Lowest level of a quantum-well structure with 100 meV barriers

In this cross-section the outer rectangles reach to infinity. The inner columns are 8, 4 and 3 nm wide, and the inner rows, from the top, 5, 3 and 6 nm high.

  1    2    3    4    5
  6    7   [8]  [9]  10
 11  [12] [13] [14]  15
[16] [17] [18] [19]  20
 21   22   23  [24]  25

Brackets mark the well material, with V = 0 and effective mass m = 0.06. Elsewhere V = 100 meV and m = 0.067. Bound the lowest level E of −∇·c∇ + V in the plane, where c = (38.1/m) meV·nm², and its binding energy below the continuum of the quantum wells. Then bound the probabilities of some well-occupied rectangles.

Bounds, including those on the binding energy and probabilities, are rounded outwards (lower ones down, upper ones up). Gaps, binding energies and the probabilities' ranges come from the printed bounds.

In meV and nm, c = 635.0 in the well and 568.7 outside. Motion along any one column or row costs at least that line's one-dimensional lowest level ε.

line | well widths | ε ≥
column 1, 6, 11, 16, 21 | 6 nm | 45.4
column 2, 7, 12, 17, 22 | 9 nm | 29.5
column 3, 8, 13, 18, 23 | 14 nm | 16.5
column 4, 9, 14, 19, 24 | unbounded | 0
column 5, 10, 15, 20, 25 | no well | 100
row 1, 2, 3, 4, 5 | no well | 100
row 6, 7, 8, 9, 10 | 7 nm | 39
row 11, 12, 13, 14, 15 | 15 nm | 15
row 16, 17, 18, 19, 20 | unbounded | 0
row 21, 22, 23, 24, 25 | 3 nm | 73.9

The outermost lines put the continuum's edge between 45.4938 and 45.4939. With ε as the potential along the other axis, and the smaller c throughout, the adiabatic bound is E ≥ 31.9 by columns and 25.9 by rows. Hard walls around a 15×9 nm rectangle give E ≤ 635.0×34π²/2025 ≤ 105.3, too high to show binding.

Hersch's method gives each shared border its own number p, and adds p∫ψ² over that border to the energy on one side and −p∫ψ² on the other, which changes nothing in total. Each rectangle then separates into intervals with these Robin coefficients at their ends (c∂ψ/∂n + pψ = 0), and E is at least the lowest rectangle's level. The table gives each interval's two coefficients and its ground state, with rounded constants and coordinates measured within the rectangle, and adds up the exact levels, each rounded down.

rectangle | x ends: ground state | y ends: ground state | level ≥
1 | (open, −88): exp(0.155x) | (−170, open): exp(−0.299y) | 100 − 13.7 − 50.9 = 35.4
2 | (88, −94): cosh(0.166x + 1.7) | (−166, open): exp(−0.292y) | 100 − 15.7 − 48.5 = 35.8
3 | (94, 36): cos(0.226x − 0.63) | (−230, open): exp(−0.404y) | 100 + 29.0 − 93.1 = 35.9
4 | (−36, 126): cos(0.183x + 0.33) | (−218, open): exp(−0.383y) | 100 + 18.9 − 83.6 = 35.3
5 | (−126, open): exp(−0.222x) | (−144, open): exp(−0.253y) | 100 − 28.0 − 36.5 = 35.5
6 | (open, −96): exp(0.169x) | (−166, 170): sinh(0.292(5−y) + 2.2) | 100 − 16.3 − 48.4 = 35.3
7 | (96, −84): sinh(0.146x + 1.3) | (−172, 166): cosh(0.303(5−y) + 2.0) | 100 − 12.1 − 52.3 = 35.6
8 | (84, 56): cos(0.226x − 0.53) | (−74, 230): sin(0.0700(5−y) + 0.19) | 32.3 + 3.1 = 35.4
9 | (−56, 202): sin(0.198(3−x) + 0.56) | (−52, 218): sin(0.129(5−y) + 0.36) | 24.9 + 10.5 = 35.4
10 | (−202, open): exp(−0.355x) | (−42, 144): sin(0.115(5−y) + 0.43) | 100 − 71.8 + 7.4 = 35.6
11 | (open, −118): exp(0.208x) | (−154, 166): sinh(0.266(3−y) + 1.5) | 100 − 24.5 − 40.2 = 35.3
12 | (118, −14): sin(0.106x + 0.52) | (−38, 172): cos(0.211y + 0.28) | 7.1 + 28.2 = 35.3
13 | (14, 68): cos(0.172x − 0.13) | (−14, 74): cos(0.162y + 0.13) | 18.6 + 16.7 = 35.3
14 | (−68, 210): sin(0.178(3−x) + 0.49) | (−2, 52): cos(0.155y + 0.020) | 20.2 + 15.2 = 35.4
15 | (−210, open): exp(−0.369x) | (0, 42): cos(0.151y) | 100 − 77.6 + 13.0 = 35.4
16 | (open, −74): exp(0.117x) | (184, 154): cos(0.263y − 0.83) | −8.7 + 43.9 = 35.2
17 | (74, 2): cos(0.107x − 0.83) | (200, 38): cos(0.210y − 0.98) | 7.2 + 28.0 = 35.2
18 | (−2, 66): cos(0.148x + 0.021) | (176, 14): sin(0.184y + 0.59) | 13.8 + 21.4 = 35.2
19 | (−66, 206): sin(0.180(3−x) + 0.51) | (120, 2): cos(0.152y − 0.89) | 20.6 + 14.7 = 35.3
20 | (−206, open): exp(−0.362x) | (80, 0): cos(0.135(6−y)) | 100 − 74.7 + 10.3 = 35.6
21 | (open, −52): exp(0.0914x) | (open, −184): exp(0.324y) | 100 − 4.8 − 59.6 = 35.6
22 | (52, 4): cos(0.101x − 0.74) | (open, −200): exp(0.352y) | 100 + 5.7 − 70.4 = 35.3
23 | (−4, −34): cosh(0.134x − 0.053) | (open, −176): exp(0.310y) | 100 − 10.2 − 54.5 = 35.3
24 | (34, 174): cos(0.303x − 0.17) | (open, −120): exp(0.189y) | 58.3 − 22.7 = 35.6
25 | (−174, open): exp(−0.306x) | (open, −80): exp(0.141y) | 100 − 53.3 − 11.3 = 35.4

Hence E ≥ 35.2, set by rectangles 16, 17 and 18. Subdividing tightens this. Each row below uses the optimal p on its grid for the lower bound, and Rayleigh–Ritz with piecewise biquadratic functions for the upper one. Those end in exponential tails.

parts per inner side | per open side | numbers p | lower | upper | gap/binding | time
1 | 1 | 40 | 35.39 | 36.35 | 9.9% | 10 ms
2 | 2 | 180 | 35.65 | 35.89 | 2.5% | 30 ms
4 | 4 | 760 | 35.734 | 35.773 | 0.40% | 80 ms
8 | 8 | 3120 | 35.7570 | 35.7658 | 0.090% | 0.4 s
16 | 17 | 13284 | 35.7629 | 35.7651 | 0.023% | 2.1 s

It binds by 9.7287 to 9.7310 meV (the table divides by the first), where the adiabatic bound allows 13.6 and the certificate 10.3.

Add a potential ±v where the ground state has probability P. As a trial state it gives E(±v) ≤ E ± vP, so with E ≤ 35.7651, Hersch's lower bounds on E(+v) and E(−v) confine P.

place | v | E(+v) ≥ | E(−v) ≥ | proved range of P | best trial state
17 | 1 | 36.0224 | 35.4871 | 25.7% to 27.8% | 26.8%
18 | 2 | 36.0504 | 35.4556 | 14.2% to 15.5% | 14.9%
12 | 2 | 35.9790 | 35.5304 | 10.6% to 11.8% | 11.2%
13 | 2 | 35.9171 | 35.5937 | 7.6% to 8.6% | 8.1%
the barrier | 2 | 36.0366 | 35.4717 | 13.5% to 14.7% | 14.1%